Lehmann's bounds on two ¹Σ⁺ and four ³Σ⁺ levels of LiHe³⁺ at R = 1.5 bohr

Two electrons move in the continuum around fixed nuclei: Li and He are a distance R apart, where R = 1.5. In atomic units Ĥ = h₁ + h₂ + 1/r₁₂, with h = −∇²/2 − 3/r_Li − 2/r_He. Energies omit the nuclear repulsion, 6/1.5 = 4. The point group is C∞v, of whose rotations about the z axis only multiples of 45° are used to sort the states. In each of the sectors ¹Σ⁺ (totally symmetric) and ³Σ⁺, the levels are E₀ ≤ E₁ ≤ …, with each multiplet counted once. Enclose the lowest few together.

Energy bounds are rounded outwards (lower ones and ρ down, upper ones up), and certified gaps are rounded up. Heights above E₀ and their percentages come from the printed bounds.

The states of h below −0.65 are counted by the eigenvalues above 1 of its Birman–Schwinger kernel. Expanding that in 1300 Sturmians, with a bound on the rest, shows that eigenvalue number 30 is at most 0.964, so there are only 29: 9×σ + 6×π + 3×δ + φ. Gaussian orbitals |i⟩ approximate those, and 6×σ + 4×π + δ more allow for correlation. Bounds on their residuals prove h ≥ Σ eᵢ|i⟩⟨i| − 0.65(1 − P), where P projects on all 45. These are the main ones used below, with their radius about the centre of charge, their mean inverse distance from each kind of centre (which shows where they sit) and their e:

orbital | √⟨r²⟩ | ⟨1/r_Li⟩ | ⟨1/r_He⟩ | e
1σ | 0.799 | 2.93 | 0.72 | −5.872
2σ | 1.12 | 0.86 | 2.06 | −3.874
3σ | 2.07 | 0.81 | 0.46 | −1.949
4σ | 1.7 | 0.81 | 0.85 | −1.733
5σ | 2.6 | 0.47 | 0.64 | −1.487
6σ | 4.0 | 0.40 | 0.28 | −0.994

Without repulsion a configuration has its bare energy, the sum of its e. A state with an electron outside P is only known to lie above −5.872 − 0.65 = −6.522, a ceiling on every bound from these orbitals. Bazley's projection restores part of the repulsion: by Cauchy–Schwarz, 1/r₁₂ is at least the operator that is (Q r₁₂ Q)⁻¹ on a set Q of configurations and 0 elsewhere, so that replacement lowers every level.

Alone in Q, a configuration is lifted by 1/⟨r₁₂⟩, which is less than its true ⟨1/r₁₂⟩, while the others stay at their bare energies. The lowest few are:

sector | configuration | bare | ⟨r₁₂⟩ | bare + 1/⟨r₁₂⟩ | ⟨1/r₁₂⟩
¹Σ⁺ | (1σ)² | −5.872 − 5.872 = −11.744 | 0.7569 | −10.42 | 1.82
¹Σ⁺ | 1σ 2σ | −5.872 − 3.874 = −9.746 | 1.463 | −9.06 | 0.897
¹Σ⁺ | 1σ 3σ | −5.872 − 1.949 = −7.821 | 1.802 | −7.27 | 0.776
¹Σ⁺ | (2σ)² | −3.874 − 3.874 = −7.748 | 1.079 | −6.82 | 1.29
¹Σ⁺ | 1σ 4σ | −5.872 − 1.733 = −7.605 | 1.752 | −7.03 | 0.808
³Σ⁺ | 1σ 2σ | −5.872 − 3.874 = −9.746 | 1.599 | −9.12 | 0.699
³Σ⁺ | 1σ 3σ | −5.872 − 1.949 = −7.821 | 1.850 | −7.28 | 0.643
³Σ⁺ | 1σ 4σ | −5.872 − 1.733 = −7.605 | 1.809 | −7.05 | 0.682
³Σ⁺ | 1σ 5σ | −5.872 − 1.487 = −7.359 | 2.760 | −7.00 | 0.428
³Σ⁺ | 1σ 6σ | −5.872 − 0.994 = −6.866 | 3.619 | −6.59 | 0.351

That projection supplies a ρ ≤ Eₙ. Take the lowest n Ritz functions ψ of K correlated Gaussians, with upper bounds λ and residuals r = (Ĥ − λ)ψ. If their matrix of (Ĥ − x)(Ĥ − ρ) has k negative eigenvalues, then at least k levels lie between x and ρ, so Eₙ₋ₖ > x. That is Lehmann's bound. Even with half its kinetic energy, h is certified to stay above −11. So with T the electrons' kinetic energy and any s > 0, Ĥ + c ≥ (T + s)/2 for c = 22 + s/2. Dividing the product by Ĥ + c gives a weighted bound, in which (ρ + c)μ takes the place of ‖r‖² when x is near λ, for a certified μ ≥ 2⟨r|(T + s)⁻¹|r⟩. For comparison, "one by one" estimates the gap from applying that to single functions from the top down, each taking as its ρ the better of the result for the level above and Bazley's bound on it.

¹Σ⁺ has 15·16/2 (σ⊗σ) + 10·11/2 (π⊗π) + 4·5/2 (δ⊗δ) + 1·2/2 (φ⊗φ) = 186 configurations. With Q made from the lowest orbitals:

orbitals | size of Q | E₀ ≥ | E₁ ≥ | E₂ ≥
1 | 1 | −10.423 | −9.746 | −7.821
2 | 3 | −10.398 | −9.008 | −7.821
4 | 4 | −10.393 | −9.007 | −7.821
5 | 7 | −10.368 | −9.004 | −7.605
7 | 16 | −10.358 | −8.975 | −7.244
13 | 22 | −10.354 | −8.974 | −7.242
17 | 52 | −10.345 | −8.965 | −7.226
29 | 73 | −10.343 | −8.965 | −7.226
36 | 121 | −10.313 | −8.935 | −7.205
45 | 186 | −10.194 | −8.893 | −7.178

Take n = 2, ρ = −7.178, s = 5 and c = 24.5. In brackets is each Ritz value's gap to its weighted lower bound, with both rounded outwards:

K | λ₀ | λ₁ | seconds
8 | −10.040 (0.797) | −8.763 (1.630) | 0.4
16 | −10.097 (0.169) | −8.829 (0.515) | 0.7
32 | −10.106 (0.035) | −8.850 (0.089) | 1.6
64 | −10.1085 (0.0038) | −8.8539 (0.0086) | 3.9
128 | −10.10880 (0.00026) | −8.85429 (0.00069) | 12
256 | −10.108818 (0.000027) | −8.854317 (0.000072) | 43

At K = 256, the certified gaps compare with the estimates from the matrix's diagonal alone:

level | ‖r‖²/(ρ − λ) | unweighted gap | μ(ρ + c)/(ρ − λ) | weighted gap | one by one
E₀ | 0.472/2.930818 ≈ 0.16 | 0.17 | 4.41×10⁻⁶·17.322/2.930818 ≈ 2.6×10⁻⁵ | 0.000027 | 5.5×10⁻⁵
E₁ | 0.448/1.676317 ≈ 0.27 | 0.27 | 6.93×10⁻⁶·17.322/1.676317 ≈ 7.2×10⁻⁵ | 0.000072 | 7.2×10⁻⁵

level | leading configurations (uncertified) | best enclosure | height above E₀
E₀ | (1σ)² 92%, 1σ 2σ 5% | [−10.108845, −10.108818] | —
E₁ | 1σ 2σ 92% | [−8.854389, −8.854317] | [1.254429, 1.254528] (±0.0039%)

³Σ⁺ has 15·14/2 (σ⊗σ) + 10·9/2 (π⊗π) + 4·3/2 (δ⊗δ) = 156 configurations. With Q made from the lowest orbitals:

orbitals | size of Q | E₀ ≥ | E₁ ≥ | E₂ ≥ | E₃ ≥ | E₄ ≥
2 | 1 | −9.121 | −7.821 | −7.605 | −7.359 | −6.866
5 | 3 | −9.115 | −7.605 | −7.359 | −7.278 | −6.866
7 | 10 | −9.100 | −7.279 | −7.049 | −6.964 | −6.866
13 | 13 | −9.099 | −7.277 | −7.049 | −6.963 | −6.866
17 | 39 | −9.094 | −7.265 | −7.035 | −6.953 | −6.571
29 | 54 | −9.094 | −7.264 | −7.035 | −6.953 | −6.571
36 | 97 | −9.079 | −7.249 | −7.021 | −6.939 | −6.557
45 | 156 | −9.067 | −7.236 | −7.002 | −6.931 | −6.551

Take n = 4, ρ = −6.551, s = 5 and c = 24.5. In brackets is each Ritz value's gap to its weighted lower bound, with both rounded outwards:

K | λ₀ | λ₁ | λ₂ | λ₃ | seconds
8 | −8.703 (12.760) | −7.032 (11.298) | −6.743 (7.634) | −6.618 (5.319) | 0.5
16 | −8.998 (3.424) | −7.160 (3.870) | −6.898 (3.029) | −6.828 (2.782) | 1.1
32 | −9.047 (0.234) | −7.214 (1.742) | −6.967 (1.178) | −6.899 (1.085) | 2.3
64 | −9.0592 (0.0367) | −7.2274 (0.1669) | −6.990 (0.363) | −6.919 (0.366) | 5.0
128 | −9.0610 (0.0051) | −7.2298 (0.0174) | −6.9937 (0.0465) | −6.9232 (0.0455) | 12
256 | −9.06132 (0.00065) | −7.2300 (0.0022) | −6.9942 (0.0056) | −6.9236 (0.0064) | 43

At K = 256, the certified gaps compare with the estimates from the matrix's diagonal alone:

level | ‖r‖²/(ρ − λ) | unweighted gap | μ(ρ + c)/(ρ − λ) | weighted gap | one by one
E₀ | 1.03/2.51032 ≈ 0.41 | 1.4 | 8.85×10⁻⁵·17.949/2.51032 ≈ 0.00063 | 0.00065 | 0.00084
E₁ | 1.22/0.6790 ≈ 1.8 | 2.8 | 7.60×10⁻⁵·17.949/0.6790 ≈ 0.0020 | 0.0022 | 0.0058
E₂ | 1.34/0.4432 ≈ 3.0 | 2.5 | 0.000137·17.949/0.4432 ≈ 0.0055 | 0.0056 | 0.037
E₃ | 1.25/0.3726 ≈ 3.4 | 2.1 | 0.000131·17.949/0.3726 ≈ 0.0063 | 0.0064 | 0.0063

Unweighted, λ − ‖r‖²/(ρ − λ) is lower for the top function (about −10.32) than for the first (−9.47), and counting down from ρ gives the lowest bound to E₀.

level | leading configurations (uncertified) | best enclosure | height above E₀
E₀ | 1σ 2σ over 99% | [−9.06197, −9.06132] | —
E₁ | 1σ 3σ 92% | [−7.2322, −7.2300] | [1.82912, 1.83197] (±0.078%)
E₂ | 1σ 4σ 65%, 1σ 5σ 28% | [−6.9998, −6.9942] | [2.06152, 2.06777] (±0.15%)
E₃ | 1σ 5σ 65%, 1σ 4σ 26% | [−6.9300, −6.9236] | [2.13132, 2.13837] (±0.17%)